Entropy of a five-state model with exclusions on the square lattice

Each site of the infinite square lattice is in one of the states a, b, c, d, e. Nearest neighbours must form one of the pairs ab, ac, ad, ae, bc, bd, cd, in either order. All allowed configurations have weight 1. Bound κ = lim Z^(1/N), where Z sums these weights on a rectangle of N sites with free boundaries. The entropy per site is ln κ.

Bounds are rounded outwards (lower ones down, upper ones up). Gaps and percentages come from the printed numbers.

Let λₙ and μₙ be the growth factors of Z per row on an open strip and on a cylinder, with rows of n sites. Building Z column by column instead uses a matrix S that is symmetric, because the weights are mirror symmetric. Rayleigh's principle for S, with half of a strip as trial vector, gives κ^(n−m) ≥ λₙ/λₘ for odd m < n, and tr Sⁿ gives κⁿ ≤ μₙ for even n (Calkin–Wilf).

Each growth factor is the top eigenvalue of a transfer matrix T. Rows equivalent under spatial symmetry, exchanging c with d or exchanging b with c form one class. Entry (i, j) sums the weights of all rows of class j that can follow one of class i. Rows that are forbidden, or that nothing can follow, are left out.

Strip of 1, on a, b, e: T = [0 3 1; 1 2 0; 1 0 0] has the characteristic factor x³ − 2x² − 4x + 2, so λ₁ ≈ 3.0861.
Strip of 2, on ab, ae, bc: T = [3 1 4; 3 1 0; 4 0 3] has the characteristic factor x³ − 7x² − 4x + 16, so λ₂ ≈ 7.2473. Closing it changes nothing, so μ₂ = λ₂.
Strip of 3, on aba, abc, aea, bab, bac, bae, bcb, bcd, eae: T = [0 0 0 3 6 6 4 4 1; 0 4 0 2 4 2 3 3 0; 0 0 0 3 6 6 0 0 1; 3 8 1 0 0 0 4 2 0; 3 8 1 0 0 0 2 3 0; 3 4 1 0 0 0 0 0 0; 2 6 0 2 2 0 3 2 0; 2 6 0 1 3 0 2 2 0; 3 0 1 0 0 0 0 0 0] maps (47, 39, 29, 42, 40, 19, 40, 38, 10) to (802, 672, 490, 718, 676, 326, 688, 646, 170), so 490/29 ≤ λ₃ ≤ 672/39. Numerically, λ₃ ≈ 17.105.
Cylinder of 3, on abc, bcd: T = [8 3; 9 2], so μ₃ = 11.
Strip of 4, on abab, abac, abae, abca, abcb, abcd, aeab, aeae, babc, bacb, bacd, bcae, bcbc, bcbd, bcdb: T = [3 6 3 0 4 4 3 1 4 4 4 4 4 6 2; 3 6 3 0 4 4 3 1 4 4 4 4 2 5 3; 3 6 3 0 4 4 3 1 0 0 0 0 0 0 0; 0 0 0 0 0 0 0 0 8 8 8 8 3 6 3; 2 4 2 0 3 3 0 0 7 5 5 3 3 5 2; 2 4 2 0 3 3 0 0 5 6 6 3 2 4 2; 3 6 3 0 0 0 3 1 4 4 4 4 0 0 0; 3 6 3 0 0 0 3 1 0 0 0 0 0 0 0; 2 4 0 4 7 5 2 0 3 2 3 0 3 5 1; 2 4 0 4 5 6 2 0 2 4 2 0 1 3 3; 2 4 0 4 5 6 2 0 3 2 3 0 2 4 2; 2 4 0 4 3 3 2 0 0 0 0 0 0 0 0; 4 4 0 3 6 4 0 0 6 2 4 0 3 4 1; 3 5 0 3 5 4 0 0 5 3 4 0 2 4 1; 2 6 0 3 4 4 0 0 2 6 4 0 1 2 2] maps (40, 38, 19, 32, 35, 33, 23, 12, 34, 31, 32, 15, 35, 33, 30) to (1604, 1531, 758, 1289, 1402, 1329, 934, 486, 1376, 1259, 1301, 610, 1411, 1336, 1219), so 758/19 ≤ λ₄ ≤ 610/15. Numerically, λ₄ ≈ 40.374.
Cylinder of 4, on abab, abac, abae, abcb, abcd, aeae, bcbc, bcbd: T = [3 6 6 8 8 1 4 6; 3 6 6 8 8 1 2 5; 3 6 6 4 4 1 0 0; 2 4 2 10 8 0 3 5; 2 4 2 8 9 0 2 4; 3 6 6 0 0 1 0 0; 4 4 0 12 8 0 3 4; 3 5 0 10 8 0 2 4] maps (52, 48, 29, 43, 39, 19, 46, 42) to (1729, 1595, 965, 1444, 1309, 637, 1534, 1398), so 1595/48 ≤ μ₄ ≤ 1444/43. Numerically, μ₄ ≈ 33.416.

Each eigenvalue lies between a Rayleigh quotient and the largest ratio (Tv)ᵢ/vᵢ of a positive vector (Collatz–Wielandt), and what follows uses those enclosures unrounded, or the exact values. The table takes the best m, and gives the least gap so far in ln κ over the entropy, Δ ≈ 0.860 per site. The time at n = 5 includes finding μ₅.
n | m | κ ≥ | κ ≤ | gap/Δ | time
2 | 1 | 2.3483 | 2.6921 | 16% | <0.01 s
3 | 1 | 2.3542 | – | 16% | <0.01 s
4 | 3 | 2.3603 | 2.4044 | 2.2% | 0.01 s
5 | 3 | 2.3605 | – | 2.1% | 0.05 s
6 | 5 | 2.3606 | 2.3712 | 0.52% | 0.4 s
7 | 5 | 2.3606 | – | 0.52% | 0.4 s
8 | 7 | 2.3606 | 2.3639 | 0.16% | 13 s

Parity matters here: μ₃^(1/3) = 2.224 is below κ.

Altogether 0.8589 ≤ ln κ ≤ 0.8604. Averaging each interaction independently, like Pauling, gives κ ≈ 5 × (14/25)² = 1.5680, whose logarithm lies 48% of Δ below the lower bound.